Order of two Bloch levels at k = (1/2, 0, −1/2) in a monoclinic lattice with space group P2₁

A particle in the infinite continuum has H = −∇² + V, with

V = 0.8 C₁ + 0.4 C₂ + 0.5 C₃ − 0.4 C₄
C₁ = cos x
C₂ = cos(x − z)
C₃ = sin x sin y
C₄ = cos y sin z

The coordinates are the phases bᵢ·r of the cell's reciprocal basis, so ∇² = ∂x² + 0.5∂x∂z + 1.25∂y² + 1.5∂z², with energies in units of ħ²b₁²/2m. Reciprocal vectors G = (h, j, l) have integer entries, and |G|² = h² + 0.5hl + 1.25j² + 1.5l².

At Bloch vector k = (1/2, 0, −1/2), sector A is odd under (x, y, z) → (−x, y + π, −z). Sector B is even under (−x, y + π, −z). Bound their lowest levels, E_A and E_B, and Δ = E_B − E_A.

Bounds are rounded outwards (lower ones down, upper ones up). Percentages and bounds on Δ come from the printed numbers.

Term by term V ≥ −(0.8×1 + 0.4×1 + 0.5×1 + 0.4×1) = −2.1, and subdividing the cell proves V ≥ v = −1.47.

Sector A has symmetrized waves of kinetic energy 0.5, 0.75, 1.75, …, of which 14 are needed.

function | kinetic energy t | mean square
f₁ = sin(x/2 − z/2) | 0.5 | 1/2
f₂ = sin(x/2 + z/2) | 0.75 | 1/2
f₃ = cos(x/2 − z/2) cos y | 1.75 | 1/4
f₄ = cos(x/2 − z/2) sin y | 1.75 | 1/4
f₅ = cos(x/2 + z/2) cos y | 2 | 1/4
f₆ = cos(x/2 + z/2) sin y | 2 | 1/4
f₇ = sin(3x/2 − z/2) | 2.25 | 1/2
f₈ = sin(3x/2 + z/2) | 3 | 1/2
f₉ = sin(x/2 − 3z/2) | 3.25 | 1/2
f₁₀ = cos(3x/2 − z/2) sin y | 3.5 | 1/4
f₁₁ = cos(3x/2 + z/2) sin y | 4.25 | 1/4
f₁₂ = sin(3x/2 − 3z/2) | 4.5 | 1/2
f₁₃ = cos(x/2 − 3z/2) cos y | 4.5 | 1/4
f₁₄ = cos(x/2 + 3z/2) cos y | 5.25 | 1/4

C₁f₁ = −(1/2) f₂ + (1/2) f₇
C₂f₁ = −(1/2) f₁ + (1/2) f₁₂
C₃f₁ = (1/2) f₆ − (1/2) f₁₀
C₄f₁ = −(1/2) f₅ + (1/2) f₁₃
Vf₁ = −0.2 f₁ − 0.4 f₂ + 0.2 f₅ + 0.25 f₆ + 0.4 f₇ − 0.25 f₁₀ + 0.2 f₁₂ − 0.2 f₁₃
C₁f₂ = −(1/2) f₁ + (1/2) f₈
C₂f₂ = (1/2) f₇ − (1/2) f₉
C₃f₂ = (1/2) f₄ − (1/2) f₁₁
C₄f₂ = (1/2) f₃ − (1/2) f₁₄
Vf₂ = −0.4 f₁ − 0.2 f₃ + 0.25 f₄ + 0.2 f₇ + 0.4 f₈ − 0.2 f₉ − 0.25 f₁₁ + 0.2 f₁₄

So f₁ has energy θ = 0.5 − 0.2 = 0.3, and squared couplings (after normalization) w₂ = 0.4² = 0.16, w₅ = 0.2²/2 = 0.02, w₆ = 0.25²/2 = 0.03125, w₇ = 0.4² = 0.16, w₁₀ = 0.25²/2 = 0.03125, w₁₂ = 0.2² = 0.04 and w₁₃ = 0.2²/2 = 0.02. Orthogonal to f₁ and f₂, H ≥ t + v ≥ 1.75 − 1.47 = 0.28. So E = −0.26 is a lower bound if the Schur complement of H − E on f₁ and f₂ is nonnegative. Each other function lowers that by at most the product of its couplings over t + v − E, which leaves 1/2 × [[a, b], [b, c]], with
a = 0.56 − 0.05125/0.79 − 0.16/1.04 − 0.03125/2.29 − 0.06/3.29 ≥ 0.309
c = 1.01 − 0.05125/0.54 − 0.04/1.04 − 0.16/1.79 − 0.04/2.04 − 0.03125/3.04 − 0.02/4.04 ≥ 0.752
|b| = |−0.4 − 0.08/1.04| ≤ 0.477
As a > 0 and ac ≥ b², E_A ≥ −0.26. From above, f₁ + u f₂ has energy (0.3 − 0.8 u + 0.75 u²)/(1 + u²), and u = 0.58 gives E_A ≤ 0.07.

Sector B starts at t = 0.5, 0.75, 1.75, …, of which 14 are needed.

function | t | mean square
g₁ = cos(x/2 − z/2) | 0.5 | 1/2
g₂ = cos(x/2 + z/2) | 0.75 | 1/2
g₃ = sin(x/2 − z/2) sin y | 1.75 | 1/4
g₄ = sin(x/2 − z/2) cos y | 1.75 | 1/4
g₅ = sin(x/2 + z/2) sin y | 2 | 1/4
g₆ = sin(x/2 + z/2) cos y | 2 | 1/4
g₇ = cos(3x/2 − z/2) | 2.25 | 1/2
g₈ = cos(3x/2 + z/2) | 3 | 1/2
g₉ = cos(x/2 − 3z/2) | 3.25 | 1/2
g₁₀ = sin(3x/2 − z/2) sin y | 3.5 | 1/4
g₁₁ = sin(3x/2 + z/2) sin y | 4.25 | 1/4
g₁₂ = cos(3x/2 − 3z/2) | 4.5 | 1/2
g₁₃ = sin(x/2 − 3z/2) cos y | 4.5 | 1/4
g₁₄ = sin(x/2 + 3z/2) cos y | 5.25 | 1/4

C₁g₁ = (1/2) g₂ + (1/2) g₇
C₂g₁ = (1/2) g₁ + (1/2) g₁₂
C₃g₁ = (1/2) g₅ + (1/2) g₁₀
C₄g₁ = (1/2) g₆ − (1/2) g₁₃
Vg₁ = 0.2 g₁ + 0.4 g₂ + 0.25 g₅ − 0.2 g₆ + 0.4 g₇ + 0.25 g₁₀ + 0.2 g₁₂ + 0.2 g₁₃
C₁g₂ = (1/2) g₁ + (1/2) g₈
C₂g₂ = (1/2) g₇ + (1/2) g₉
C₃g₂ = (1/2) g₃ + (1/2) g₁₁
C₄g₂ = −(1/2) g₄ + (1/2) g₁₄
Vg₂ = 0.4 g₁ + 0.25 g₃ + 0.2 g₄ + 0.2 g₇ + 0.4 g₈ + 0.2 g₉ + 0.25 g₁₁ − 0.2 g₁₄

Here θ = 0.5 + 0.2 = 0.7, and w₂ = 0.4² = 0.16, w₅ = 0.25²/2 = 0.03125, w₆ = 0.2²/2 = 0.02, w₇ = 0.4² = 0.16, w₁₀ = 0.25²/2 = 0.03125, w₁₂ = 0.2² = 0.04 and w₁₃ = 0.2²/2 = 0.02. Keeping g₁ and g₂, with E = 0.04 below 1.75 − 1.47:
a = 0.66 − 0.05125/0.49 − 0.16/0.74 − 0.03125/1.99 − 0.06/2.99 ≥ 0.303
c = 0.71 − 0.05125/0.24 − 0.04/0.74 − 0.16/1.49 − 0.04/1.74 − 0.03125/2.74 − 0.02/3.74 ≥ 0.295
|b| = |0.4 − 0.08/0.74| ≤ 0.292
As a > 0 and ac ≥ b², E_B ≥ 0.04. From above, g₁ + u g₂ has energy (0.7 + 0.8 u + 0.75 u²)/(1 + u²), and u = −0.94 gives E_B ≤ 0.33.

So far −0.03 ≤ Δ ≤ 0.59, which leaves the order open. Now let P project on a sector's n functions of least kinetic energy, listed above or not. Ritz's upper bound ignores the rest. Schur's lower bound keeps the couplings to them, but lowers V to −1.47 among them. Aronszajn's lowers W = V + 1.47 ≥ 0 to WP(PWP)⁻¹PW, and also bounds the second level, which Temple's inequality needs.

sector | n | Ritz (upper) | Schur | Aronszajn | Temple | (upper − best lower)/splitting | time
A | 1 | 0.30 | −0.88 | −0.75 | no bound | 343% | 4 ms
A | 4 | 0.06 | −0.25 | −0.18 | −0.79 | 78% | 6 ms
A | 9 | −0.058 | −0.098 | −0.095 | −0.184 | 12% | 4 ms
A | 21 | −0.0826 | −0.0860 | −0.0857 | −0.1011 | 1.0% | 5 ms
A | 48 | −0.085135 | −0.085189 | −0.085188 | −0.085712 | 0.017% | 12 ms
A | 106 | −0.08518275 | −0.08518305 | −0.08518304 | −0.08518786 | 9.5×10⁻⁵% | 24 ms
B | 1 | 0.70 | −0.84 | −0.74 | no bound | 470% | 4 ms
B | 4 | 0.31 | 0.08 | 0.13 | −1.33 | 59% | 4 ms
B | 9 | 0.247 | 0.206 | 0.210 | 0.071 | 12% | 4 ms
B | 21 | 0.2223 | 0.2210 | 0.2210 | 0.2100 | 0.42% | 4 ms
B | 48 | 0.221332 | 0.221261 | 0.221263 | 0.220234 | 0.023% | 8 ms
B | 106 | 0.22126960 | 0.22126937 | 0.22126938 | 0.22126337 | 7.2×10⁻⁵% | 22 ms

Hence 0.30645213 ≤ Δ ≤ 0.30645264, and A is lower. Among all the levels at this k (uncertified), E_A is band 1 and E_B is band 2.

First-order perturbation theory gives Δ = 0.4. Second order gives 0.3 − 0.16/0.25 − 0.05125/1.5 − 0.16/1.75 − 0.03125/3 − 0.06/4 ≈ −0.491 for A, which is provably too low, by about 132% of |Δ|. For B it gives 0.7 − 0.16/0.25 − 0.05125/1.5 − 0.16/1.75 − 0.03125/3 − 0.06/4 ≈ −0.091, which is provably too low, by about 102% of |Δ|.

Against E_A ≈ −0.0852, at n = 9 the Ritz value, −0.0585, is 0.0267 too high and the Schur bound, −0.0980, is 0.0128 too low. The omitted part of the state has mean kinetic energy 4.3 and mean potential −0.2 (uncertified), where the bound assumes −1.47. Giving every omitted function the least of their kinetic energies, 3.5, makes the Schur bound −0.1122, which multiplies its error by 2.1. Using the floor −2.1 instead makes the Schur bound −0.1103, which multiplies its error by 2.0.